A one-dimensional mixture of five Bose gases with contact repulsion

Spinless particles fill an infinite line, with ħ = 1, total density 1 and pair potentials λc δ(x − x′). We bound the ground-state energy per particle, E, at λ = 0.05, 0.1, 1 and 5.

Species | Density | Mass | c with A | c with B | c with C | c with D | c with E
A (boson) | 0.2 | 1 | 4 | 2 | 4 | 2 | 0
B (boson) | 0.1 | 1 | 2 | 3 | 2 | 4 | 0
C (boson) | 0.3 | 1 | 4 | 2 | 4 | 1 | 1
D (boson) | 0.3 | 1 | 2 | 4 | 1 | 2 | 2
E (boson) | 0.1 | 1 | 0 | 0 | 1 | 2 | 2

Bounds on E and e(γ) are rounded outwards (lower ones down, upper ones up). Gaps come from the printed numbers.

A Lieb–Liniger gas of density n, inverse mass μ and coupling g has the energy density μn³e(γ)/2, with γ = g/(μn). Here e rises from γ at weak coupling to π²/3, and is enclosed from its integral equation, at the unrounded γ. The lowest state of any symmetry is bosonic, so this is a lower bound for any set of species that share μ and g. Split H into such pieces, where the μ's of those that hold a species add to at most its 1/mass, and the g's of those that hold a pair to at most its λc. The pieces' energies add to a lower bound.

λ | Piece | n | μ | g | γ | e(γ) ≥ | Energy
0.05 | ABCD | 0.9 | 0.35 | 0.05 | 0.159 | 0.1335 | 0.017031
0.05 | ABC | 0.6 | 0.24 | 0.05 | 0.347 | 0.2681 | 0.006949
0.05 | AC | 0.5 | 0.409 | 0.1 | 0.489 | 0.3592 | 0.009182
0.05 | BD | 0.4 | 0.087 | 0.0069 | 0.198 | 0.1633 | 0.000455
0.05 | DE | 0.4 | 0.563 | 0.0431 | 0.191 | 0.1582 | 0.002850
0.05 | B | 0.1 | 0.323 | 0.0431 | 1.33 | 0.7927 | 0.000128
0.05 | E | 0.1 | 0.437 | 0.0569 | 1.30 | 0.7787 | 0.000170
So E ≥ 0.03676. Unused coupling: AD 0.05, BD 0.1431, CE 0.05, DE 0.0569.
0.1 | ABCD | 0.9 | 0.36 | 0.1 | 0.309 | 0.2420 | 0.03176
0.1 | ABC | 0.6 | 0.25 | 0.1 | 0.667 | 0.4640 | 0.01253
0.1 | AC | 0.5 | 0.39 | 0.2 | 1.03 | 0.6516 | 0.01588
0.1 | BD | 0.4 | 0.041 | 0.0064 | 0.390 | 0.2965 | 0.00039
0.1 | DE | 0.4 | 0.598 | 0.0936 | 0.391 | 0.2972 | 0.00569
0.1 | B | 0.1 | 0.349 | 0.0936 | 2.68 | 1.264 | 0.00022
0.1 | E | 0.1 | 0.402 | 0.1064 | 2.65 | 1.254 | 0.00025
So E ≥ 0.0667. Unused coupling: AD 0.1, BD 0.2936, CE 0.1, DE 0.1064.
1 | ABCD | 0.9 | 0.48 | 1 | 2.31 | 1.154 | 0.2019
1 | ABC | 0.6 | 0.26 | 1 | 6.41 | 1.972 | 0.0554
1 | AC | 0.5 | 0.26 | 2 | 15.4 | 2.586 | 0.0420
1 | DE | 0.4 | 0.52 | 1 | 4.81 | 1.736 | 0.0289
1 | B | 0.1 | 0.26 | 1 | 38.5 | 2.973 | 0.0004
1 | E | 0.1 | 0.48 | 1 | 20.8 | 2.743 | 0.0007
So E ≥ 0.329. Unused coupling: AD 1, BD 3, CE 1, DE 1.
5 | ABCD | 0.9 | 0.89 | 5 | 6.24 | 1.9506 | 0.6328
5 | ABC | 0.6 | 0.032 | 1.5 | 78.1 | 3.1278 | 0.0108
5 | ABD | 0.6 | 0.0766 | 3.5 | 76.2 | 3.1237 | 0.0258
5 | CE | 0.4 | 0.0766 | 5 | 163 | 3.2106 | 0.0079
5 | DE | 0.4 | 0.0318 | 1.47 | 116 | 3.1789 | 0.0032
5 | A | 0.2 | 0.0014 | 10 | 35700 | 3.2884 | 0.00002
5 | B | 0.1 | 0.0014 | 5 | 35700 | 3.2884 | 2×10⁻⁶
5 | C | 0.3 | 0.0014 | 8.5 | 20200 | 3.2884 | 0.0001
5 | D | 0.3 | 0.0016 | 0.03 | 62.5 | 3.0892 | 0.0001
5 | E | 0.1 | 0.8916 | 3.53 | 39.6 | 2.9819 | 0.0013
So E ≥ 0.682. Unused coupling: AC 13.5, AD 1.5, BC 3.5, BD 11.5, DE 8.53.

From above, a group of species shares one Lieb–Liniger wavefunction, with μ averaged over its particles and g over its pairs. Groups that overlap are independent, and add the mean field λc n n′ for each two of their species. Separate domains divide the line; n is then the density inside one, and its energy is weighted by its share.

λ | Group | Domain (share) | n | μ | g | γ | e(γ) ≤ | Energy
0.05 | AB | 1 (0.39) | 10/13 | 1 | 0.15 | 0.195 | 0.16092 | 0.014283
0.05 | E | 1 (0.39) | 10/39 | 1 | 0.1 | 0.390 | 0.29642 | 0.000974
0.05 | C | 2 (0.61) | 30/61 | 1 | 0.2 | 0.407 | 0.30724 | 0.011147
0.05 | D | 2 (0.61) | 30/61 | 1 | 0.1 | 0.203 | 0.16710 | 0.006062
Mean field adds 0.007377, so E ≤ 0.03985.
0.1 | AB | 1 (0.39) | 10/13 | 1 | 0.3 | 0.390 | 0.2965 | 0.02632
0.1 | E | 1 (0.39) | 10/39 | 1 | 0.2 | 0.780 | 0.5265 | 0.00173
0.1 | C | 2 (0.61) | 30/61 | 1 | 0.4 | 0.813 | 0.5443 | 0.01975
0.1 | D | 2 (0.61) | 30/61 | 1 | 0.2 | 0.407 | 0.3073 | 0.01115
Mean field adds 0.01475, so E ≤ 0.0737.
1 | AB | 1 (0.38) | 15/19 | 1 | 3 | 3.80 | 1.543 | 0.1443
1 | E | 1 (0.38) | 5/19 | 1 | 2 | 7.60 | 2.107 | 0.0073
1 | C | 2 (0.62) | 15/31 | 1 | 4 | 8.27 | 2.172 | 0.0763
1 | D | 2 (0.62) | 15/31 | 1 | 2 | 4.13 | 1.612 | 0.0566
Mean field adds 0.1452, so E ≤ 0.430.
5 | AB | 1 (0.35) | 6/7 | 1 | 15 | 17.5 | 2.657 | 0.2928
5 | E | 1 (0.35) | 2/7 | 1 | 10 | 35.0 | 2.946 | 0.0120
5 | CD | 2 (0.65) | 12/13 | 1 | 10 | 10.8 | 2.367 | 0.6051
So E ≤ 0.910.

Method | λ = 0.05 | λ = 0.1 | λ = 1 | λ = 5
E ≥, pieces of one species (0.04 s per λ) | 0.01306 | 0.0223 | 0.074 | 0.097
E ≥, pieces of up to two species (0.1 s) | 0.02688 | 0.0479 | 0.206 | 0.326
E ≥, pieces of up to three species (0.3 s) | 0.03530 | 0.0637 | 0.299 | 0.537
E ≥, pieces of up to four species (0.3 s) | 0.03676 | 0.0667 | 0.329 | 0.682
E ≥, pieces of up to five species (0.3 s) | 0.03676 | 0.0667 | 0.329 | 0.682
E ≤, all independent | 0.05107 | 0.0984 | 0.835 | 3.898
E ≤, one group | 0.04906 | 0.0923 | 0.571 | 1.200
E ≤, all apart | 0.06339 | 0.1177 | 0.663 | 1.268
E ≤, best grouping | 0.03985 | 0.0737 | 0.430 | 0.910
best gap/upper bound | 7.8% | 9.5% | 23% | 25%